Ground-state positivity for a cluster–Ising model on an open chain of three sites

Each site has a spin ½ with Pauli matrices X, Y, Z, and a string is a product of these. Without a trial state, bound ⟨O⟩ from below in every ground state, for
  (a) H = −X₁Z₂ − Z₁X₂Z₃ − Z₂X₃ − X₁X₂ − X₂X₃
    O = X₁X₂
  (b) H = −X₁Z₂ − Z₁X₂Z₃ − Z₂X₃ + Z₁Z₂ + Z₂Z₃
    O = Z₂X₃
  (c) H = −2X₁Z₂ − 2Z₁X₂Z₃ − 2Z₂X₃ − X₁X₂ − X₂X₃
    O = X₁Z₂

Lower bounds are rounded down. Percentages come from the rounded numbers as printed.

(a) No operator A can lower a ground state's energy E₀, so ⟨A†[H, A]⟩ = ⟨A†(H − E₀)A⟩ ≥ 0. Write Re for the Hermitian part. A commutator with H has mean 0 in any eigenstate. Take
  A₁ = Y₁ + 8iZ₁X₂ − iX₁X₂Z₃ + 7Y₁X₂X₃
    [H, A₁] = −2iZ₁Z₂ − 14iY₁Y₂ − 2Y₂Z₃ + 16Z₁Y₂X₃ + 2iX₁X₂Z₃ − 18Y₁ + 2X₁Y₃ − 2iZ₁X₂ − 14iZ₁X₃
    Re(A₁†[H, A₁]) = −36 − 220X₁Z₂ − 4Y₁Y₂Z₃ + 34Z₁X₂Z₃ + 226Z₂X₃ + 244X₁X₂ + 28X₁X₃ − 236X₂X₃ − 30Z₁Z₂Z₃ + 30Y₁X₂Y₃ − 30Y₁Z₂Y₃
  A₂ = 5Z₁ − 3iY₁X₂ − 5iY₁Z₂ + X₂Z₃
    [H, A₂] = 10iY₁Z₂ − 16Z₁ − 2iX₁Y₂Z₃ + 6X₁Z₃ + 4Y₁Y₂X₃ + 10iY₁X₂ + 2iY₃
    Re(A₂†[H, A₂]) = −160 + 132X₁Z₂ + 20Y₁Y₂Z₃ − 8Z₁X₂Z₃ − 12Z₂X₃ + 104X₁X₂ + 22X₂X₃ + 36Z₁Z₂Z₃ − 14Y₁Z₂Y₃ − 6Y₁X₂Y₃
  i[H, Y₂]/2 = −X₁X₂ + Z₁Z₂Z₃ − X₂X₃ + X₁Z₂ + Z₂X₃, whose mean is 0
  i[H, Y₁Z₃]/2 = Z₁Z₂Z₃ − X₁X₂ − Y₁Z₂Y₃ + Z₁X₂Z₃ − Y₁X₂Y₃, whose mean is 0
  i[H, X₁Y₂X₃]/2 = −X₂X₃ − Y₁Z₂Y₃ − X₁X₂ + Z₂X₃ + X₁Z₂, whose mean is 0
Let W = Re(A₁†[H, A₁]) + 3Re(A₂†[H, A₂]) − 92(i[H, Y₂]/2) + 12(i[H, Y₁Z₃]/2) − 84(i[H, X₁Y₂X₃]/2), and compare it with O term by term:
operator | coefficient in W | in 720·O
X₁X₂ | 244 + 3·104 − 92·(−1) + 12·(−1) − 84·(−1) = 720 | 720
X₁Z₂ | −220 + 3·132 − 92 − 84 = 0 | 0
Y₁Y₂Z₃ | −4 + 3·20 = 56 | 0
Z₁X₂Z₃ | 34 + 3·(−8) + 12 = 22 | 0
Z₂X₃ | 226 + 3·(−12) − 92 − 84 = 14 | 0
X₁X₃ | 28 | 0
X₂X₃ | −236 + 3·22 − 92·(−1) − 84·(−1) = 6 | 0
Z₁Z₂Z₃ | −30 + 3·36 − 92 + 12 = −2 | 0
Y₁X₂Y₃ | 30 + 3·(−6) + 12·(−1) = 0 | 0
Y₁Z₂Y₃ | −30 + 3·(−14) + 12·(−1) − 84·(−1) = 0 | 0
1 | −36 + 3·(−160) = −516 | 0
So 720·O = W + 516 − 56Y₁Y₂Z₃ − 22Z₁X₂Z₃ − 14Z₂X₃ − 28X₁X₃ − 6X₂X₃ + 2Z₁Z₂Z₃. As ⟨W⟩ ≥ 0 and no string's mean exceeds 1 in size, ⟨O⟩ ≥ (516 − 56 − 22 − 14 − 28 − 6 − 2)/720 = 97/180 ≥ 0.5388.

Numerically (uncertified) the mean is 0.555, of which the bound proves 97%.

(b) Squares have nonnegative means in any state. Take
  A₁ = 7Z₃ − 5iZ₂Y₃ + Z₂
    [H, A₁] = 2iZ₁Y₂Z₃ + 14iZ₂Y₃ − 10Z₃ − 10X₃
    Re(A₁†[H, A₁]) = −140 + 2Z₁X₂Z₃ + 138Z₂X₃ − 60Z₂Z₃ − 10Z₁X₂X₃
  A₂ = 5Z₂Z₃ − 3iY₃ − iZ₁Y₂
    [H, A₂] = 10iZ₁Y₂ + 8Z₁X₂X₃ − 8Z₂Z₃ + 10iY₃ − 2X₂ − 6Z₂X₃ − 2Z₁X₂Z₃
    Re(A₂†[H, A₂]) = −80 + 82Z₁X₂Z₃ − 80Z₁Y₂Y₃ + 82Z₂X₃ − 2Z₁Z₂ − 20Z₂Z₃ + 12Z₁X₂X₃
  A₃ = 9 − 6Z₂X₃ − 3Z₁X₂Z₃ + 6Z₂Z₃ + 2Z₁Y₂Y₃
    A₃² = 166 − 120Z₂X₃ − 78Z₁X₂Z₃ + 108Z₂Z₃ + 72Z₁Y₂Y₃ − 24Z₁X₂X₃
  i[H, Y₃]/2 = −Z₁X₂X₃ + Z₂Z₃ + Z₂X₃, whose mean is 0
Let W = 13Re(A₁†[H, A₁]) + 11Re(A₂†[H, A₂]) + 12A₃² − 296(i[H, Y₃]/2):
operator | in W | in 960·O
Z₂X₃ | 13·138 + 11·82 + 12·(−120) − 296 = 960 | 960
Z₁X₂Z₃ | 13·2 + 11·82 + 12·(−78) = −8 | 0
Z₂Z₃ | 13·(−60) + 11·(−20) + 12·108 − 296 = 0 | 0
Z₁X₂X₃ | 13·(−10) + 11·12 + 12·(−24) − 296·(−1) = 10 | 0
Z₁Y₂Y₃ | 11·(−80) + 12·72 = −16 | 0
Z₁Z₂ | 11·(−2) = −22 | 0
1 | 13·(−140) + 11·(−80) + 12·166 = −708 | 0
So 960·O = W + 708 + 8Z₁X₂Z₃ − 10Z₁X₂X₃ + 16Z₁Y₂Y₃ + 22Z₁Z₂. Thus ⟨O⟩ ≥ (708 − 8 − 10 − 16 − 22)/960 = 163/240 ≥ 0.6791.

Numerically the mean is 0.871, of which the bound proves 78%.

(c) Take
  A₁ = Z₁X₂ − iY₁X₂X₃
    [H, A₁] = −4Y₁Y₂ − 4iZ₁Y₂X₃ + 2iY₁ − 2Z₁X₃
    Re(A₁†[H, A₁]) = −8X₁Z₂ + 8Z₂X₃ + 4X₁X₂ − 4X₂X₃
  A₂ = Z₁ − 6iY₁Z₂ + 5Z₁Z₂X₃
    [H, A₂] = 4iY₁Z₂ − 24Z₁ + 20iY₁X₃ + 2iY₁X₂ + 10iZ₁Y₂ + 12Y₁Y₂X₃
    Re(A₂†[H, A₂]) = −48 + 248X₁Z₂ + 40X₁X₃ − 240Z₂X₃ − 118X₁X₂ + 122X₂X₃
  A₃ = 8X₂ + 7iY₂X₃ + X₁
    [H, A₃] = −32iX₁Y₂ − 28X₁X₂X₃ + 14Z₂ − 4iY₁X₂Z₃ − 32iY₂X₃ − 28X₂ + 14X₁Z₂X₃
    Re(A₃†[H, A₃]) = −448 + 466X₁Z₂ − 448X₁X₃ + 4Z₁X₂Z₃ + 466Z₂X₃ + 70X₁X₂ + 70X₂X₃ + 28Y₁Z₂Y₃
  A₄ = 3X₁Z₂ − 7X₁X₂ − 8iX₁Y₂X₃
    A₄†A₄ = 122 − 48X₂X₃ − 112Z₂X₃
  i[H, X₁Y₂X₃]/2 = −2X₂X₃ − 2Y₁Z₂Y₃ − 2X₁X₂ + Z₂X₃ + X₁Z₂, whose mean is 0
Let W = 432Re(A₁†[H, A₁]) + 15Re(A₂†[H, A₂]) + Re(A₃†[H, A₃]) + 3A₄†A₄ + 14(i[H, X₁Y₂X₃]/2):
operator | in W | in 744·O
X₁Z₂ | 432·(−8) + 15·248 + 466 + 14 = 744 | 744
Z₂X₃ | 432·8 + 15·(−240) + 466 + 3·(−112) + 14 = 0 | 0
X₁X₂ | 432·4 + 15·(−118) + 70 + 14·(−2) = 0 | 0
X₂X₃ | 432·(−4) + 15·122 + 70 + 3·(−48) + 14·(−2) = 0 | 0
X₁X₃ | 15·40 − 448 = 152 | 0
Z₁X₂Z₃ | 4 | 0
Y₁Z₂Y₃ | 28 + 14·(−2) = 0 | 0
1 | 15·(−48) − 448 + 3·122 = −802 | 0
So 744·O = W + 802 − 152X₁X₃ − 4Z₁X₂Z₃. Thus ⟨O⟩ ≥ (802 − 152 − 4)/744 = 323/372 ≥ 0.8682.

Numerically the mean is 0.949, of which the bound proves 91%.